Replacing an exponential by a rational function for a Gaussian well in three dimensions

(a) A particle in three dimensions has H = −∇² + V with V = −6e^(−r²) (ħ²/2m = 1). E₀ is its lowest energy. Enclose E₀ using only rational arithmetic for the lower bound.
(b) As in (a), with V = −20e^(−r²).
(c) As in (a), with V = −40e^(−r²).

Bounds are rounded outwards (lower ones down, upper ones up). Gaps and percentages come from the rounded numbers as printed.

(a) The ground state has no node, so work among radial states. Here ∇²ψ = ψ″ + 2ψ′/r, with weight r².

For real W(r), integrating ‖ψ′ + Wψ‖² by parts gives H = A†A + U, with A = d/dr + W and U = V + div W − W², where div W = W′ + 2W/r (it is enough to treat ψ that vanish near r = 0). As A†A ≥ 0, E₀ ≥ inf U, and a number lies under U if the difference can be written with no negative term. Cutting the series of e^(r²) makes the well deeper, so V may be replaced by a rational function under it.

With V ≥ −6/(1 + r²) and W = 3r/(r² + 2),
  div W − W² = −6(r² − 3)/(r² + 2)²
  (r² + 1)(r² + 2)²(U + 12/7) = 12r⁶/7 − 24r⁴/7 + 12r²/7 + 6/7 = (12/7)r²(r² − 1)² + 6/7 ≥ 0
so E₀ ≥ −12/7 > −1.715.

With V ≥ −6/(1 + r² + r⁴/2) and W = 7r/(2(r² + 2)),
  div W − W² = −7(5r² − 12)/(4(r² + 2)²)
  (r² + 2)²(r⁴ + 2r² + 2)(U + 21/20) = 21r⁸/20 − 49r⁶/20 + 31r⁴/5 − 67r²/10 + 12/5 = (21/20)r⁴(r² − 7/6)² + (4489/960)(r² − 48/67)² + 91r⁴/960 ≥ 0
so E₀ ≥ −21/20 = −1.05.

With V ≥ −6/(1 + r² + r⁴/2 + r⁶/6) and W = 11r/(3(r² + 2)),
  div W − W² = −22(2r − 3)(2r + 3)/(9(r² + 2)²)
  (r² + 2)²(r⁶ + 3r⁴ + 6r² + 6)(U + 23/25) = 23r¹⁰/25 − 751r⁸/225 + 968r⁶/75 + 748r⁴/75 − 1988r²/75 + 252/25 = r²(r² − 2/3)²[(23/25)(r² − 3)² + 767r²/225 + 947/675] + (1072/45)(r² − 13/20)² + 964r²/6075 + 17/1125 ≥ 0
so E₀ ≥ −23/25 = −0.92.

Upper bound. With the true V, ψ = e^(−ar²/2) has ⟨H⟩ = 3a/2 − 6(a/(a + 1))^(3/2), least near a = 1.08. For a = 1, E₀ ≤ 3/2 − 6(1/2)^(3/2) = 3/2 − 3√2/2 < −0.621.

So −0.920 ≤ E₀ ≤ −0.621, a gap of 21% of the kinetic energy (1.45). Numerically (uncertified) E₀ ≈ −0.7398. On the same scale the lower bounds −1.715, −1.050 and −0.920 miss it by 67%, 21% and 12%, and the upper by 8.2%.

(b) With V ≥ −20/(1 + r²) and W = 7r/(r² + 2),
  div W − W² = −42(r + 1)(r − 1)/(r² + 2)²
  (r² + 1)(r² + 2)²(U + 61/6) = 61r⁶/6 − 67r⁴/6 + 4r²/3 + 8/3 = (r² − 2/3)²(61r²/6 + 43/18) + 130/81 ≥ 0
so E₀ ≥ −61/6 > −10.17.

With V ≥ −20/(1 + r² + r⁴/2) and W = 8r/(r² + 2),
  div W − W² = −8(7r² − 6)/(r² + 2)²
  (r² + 2)²(r⁴ + 2r² + 2)(U + 73/8) = 73r⁸/8 − 5r⁶/4 + 95r⁴/4 − 30r² + 9 = (r² − 2/3)²(73r⁴/8 + 131r²/12 + 9/4) + 32(r² − 1/2)² + 4r²/27 ≥ 0
so E₀ ≥ −73/8 > −9.13.

With V ≥ −20/(1 + r² + r⁴/2 + r⁶/6) and W = 31r/(4(r² + 2)),
  div W − W² = −93(9r² − 8)/(16(r² + 2)²)
  (r² + 2)²(r⁶ + 3r⁴ + 6r² + 6)(U + 9) = 9r¹⁰ + 171r⁸/16 + 1401r⁶/16 + 669r⁴/8 − 663r²/8 + 15 = r²(r² − 1/3)²(9r⁴ + 267r²/16 + 1563/16) + (7051/48)(r² − 409/1282)² + 5989/123072 ≥ 0
so E₀ ≥ −9.

Upper bound. With the true V, ψ = e^(−ar²/2) has ⟨H⟩ = 3a/2 − 20(a/(a + 1))^(3/2), least near a = 3.18. For a = 3, E₀ ≤ 9/2 − 20(3/4)^(3/2) = 9/2 − 15√3/2 < −8.49.

So −9.00 ≤ E₀ ≤ −8.49, a gap of 11% of the kinetic energy (4.67). Numerically (uncertified) E₀ ≈ −8.561. On the same scale the lower bounds −10.17, −9.13 and −9.00 miss it by 34%, 12% and 9.4%, and the upper by 1.5%.

(c) With V ≥ −40/(1 + r²) and W = 21r/(2(r² + 2)),
  div W − W² = −21(19r² − 12)/(4(r² + 2)²)
  (r² + 1)(r² + 2)²(U + 197/8) = 197r⁶/8 − 133r⁴/8 + r²/4 + 3/2 = (r² − 1/2)²(197r²/8 + 6) + 2r⁴ + 3r²/32 ≥ 0
so E₀ ≥ −197/8 = −24.625.

With V ≥ −40/(1 + r² + r⁴/2) and W = 23r/(2(r² + 2)),
  div W − W² = −69(7r² − 4)/(4(r² + 2)²)
  (r² + 2)²(r⁴ + 2r² + 2)(U + 118/5) = 118r⁸/5 + 417r⁶/20 + 779r⁴/10 − 459r²/10 + 34/5 = (12393/160)(r² − 8/27)² + 118r⁸/5 + 417r⁶/20 + 71r⁴/160 ≥ 0
so E₀ ≥ −118/5 = −23.6.

Upper bound. With the true V, ψ = e^(−ar²/2) has ⟨H⟩ = 3a/2 − 40(a/(a + 1))^(3/2), least near a = 5.04. For a = 5, E₀ ≤ 15/2 − 40(5/6)^(3/2) = 15/2 − 50√30/9 < −22.929.

So −23.600 ≤ E₀ ≤ −22.929, a gap of 8.9% of the kinetic energy (7.50). Numerically (uncertified) E₀ ≈ −22.9705. On the same scale the lower bounds −24.625 and −23.600 miss it by 22% and 8.4%, and the upper by 0.55%.